Is CuCN linear or bent?

Let ρ be the departure of the Cu–C–N angle of CuCN from 180°, in radians, and model the bend as motion in a whole plane with radius ρ. In cm⁻¹,

H = −3.66∇² + V, V = 3953ρ² − 1170ρ⁴ + 262ρ⁶.

V (with its sixth-order term set by hand, so that it rises far out) was fitted to CCSD(T)/def2-TZVPP energies along a relaxed scan to ρ = 0.8 (rms error 2 cm⁻¹), and K = 3.66 comes from the mass-weighted length of that path's inner part; the rounded numbers define H. Its levels E(n, ℓ) have n radial nodes and angular momentum ℓ. Bound γ = 1 − 4[E(0,1) − E(0,0)]/[E(1,0) − E(0,0)], which is −1 for a harmonic linear molecule and +1 for a rigidly bent one. All claims are about this model, not about experiment.

Bounds, including derived ones, are rounded outwards (lower ones down, upper ones up). Slacks come from the printed numbers.

V is lowest at 180°, with harmonic quantum 2√(3.66·3953) = 240.6. Put t = ρ². The uncertainty relation in sector ℓ is ⟨−∇²⟩⟨t⟩ ≥ (ℓ + 1)², so a line under V(t) gives a bound. V exceeds its tangent at t = b by (−1170 + 524b + 262t)(t − b)², which is nonnegative only for b ≥ 2.23. For ℓ = 0, b = 2.2329 gives −0.20 + 2√(3.66·2646.8861), so E(0,0) ≥ 196. For ℓ = 1, b = 2.233 gives −0.46 + 4√(3.66·2647.0032), so E(0,1) ≥ 393. For ℓ = 2, b = 2.233 gives −0.46 + 6√(3.66·2647.0032), so E(0,2) ≥ 590.

From above, the radial function ρ^p exp(−kt) has ⟨tʲ⟩ = (p + 1)…(p + j)/(2k)ʲ and kinetic energy 2Kk(1 + ℓ²/p), or 2Kk at ℓ = 0. For ℓ = 0, p = 0 and k = 16.1 give kinetic energy 117.85200 and ⟨V⟩ = 122.76398 − 2.25686 + 0.04709, so E(0,0) ≤ 238.4063. For ℓ = 1, p = 1 and k = 16 give kinetic energy 234.2400 and ⟨V⟩ = 247.0625 − 6.8555 + 0.1919, so E(0,1) ≤ 474.639. For ℓ = 2, p = 2 and k = 15.8 give kinetic energy 346.9680 and ⟨V⟩ = 375.2848 − 14.0602 + 0.4982, so E(0,2) ≤ 708.691.

Barta's bound, the least local energy Hψ/ψ of a nodeless radial function, can follow the shape of V. The function exp(−4.9965t)(1 + 0.217t)^(−52) has local energy

(238.347 + 104.346t + 32.1966t² − 76.8476t³ + 58.6139t⁴ + 12.3373t⁵)/(1 + 0.217t)²,

which dips to 238.3465 at t = 0 and 238.3679 at t = 0.57. The table gives its minimum, checked by Sturm's theorem, and each bound's slack, which is its distance to the opposite bound in the last row of the final table, relative to the zero-point energy 238.4.

ℓ | Barta's function | bound | slack | slack of the tangent | slack from above
0 | exp(−4.9965t)(1 + 0.217t)^(−52) | 238.346 | 0.023% | 18% | 0.0023%
1 | ρ exp(−5.697t)(1 + 0.239t)^(−44) | 474.560 | 0.027% | 34% | 0.0061%
2 | ρ² exp(−4.919t)(1 + 0.22t)^(−51) | 708.622 | 0.016% | 50% | 0.013%

E(1,0) has a node, so Barta's bound does not reach it. Write V = −1300.624 + 3182.36ρ² + (192.4 + 262ρ²)(ρ² − 2.6)², and replace the square of R = ρ² − 2.6 by RPR ≤ R², where P projects on N states of the oscillator in front (and likewise for ρR, with ρ times those states), as Bazley and Fox do. That lowers every level and leaves a finite matrix. With Ritz values from above, in N + 2 states:

N | E(0,0) | E(0,1) | E(0,2) | E(1,0) | γ | time
1 | [−601, 239] | [−389, 475] | [−177, 709] | [−222, 707] | no bound | 10 ms
2 | [−127, 239] | [82, 475] | [291, 709] | [210, 707] | no bound | 10 ms
3 | [238.3952, 238.4008] | [474.600, 474.625] | [708.586, 708.660] | [338, 707] | [−8.5, −1.0] | 10 ms
4 | [238.40075, 238.40078] | [474.62429, 474.62437] | [708.65945, 708.65962] | [706.447, 706.502] | [−1.01881, −1.01856] | 10 ms
5 | [238.40077, 238.40078] | [474.62435, 474.62437] | [708.65961, 708.65962] | [706.50146, 706.50171] | [−1.01858, −1.01856] | 10 ms

So in this model CuCN is close to the linear limit. E(1,0) − E(0,2), which is zero for an oscillator, lies in [−2.1582, −2.1579].

Gaps and ratios use the printed bounds unless stated. Intermediate decimals and uncertified values are each rounded from full precision. The verdict uses the row N = 5.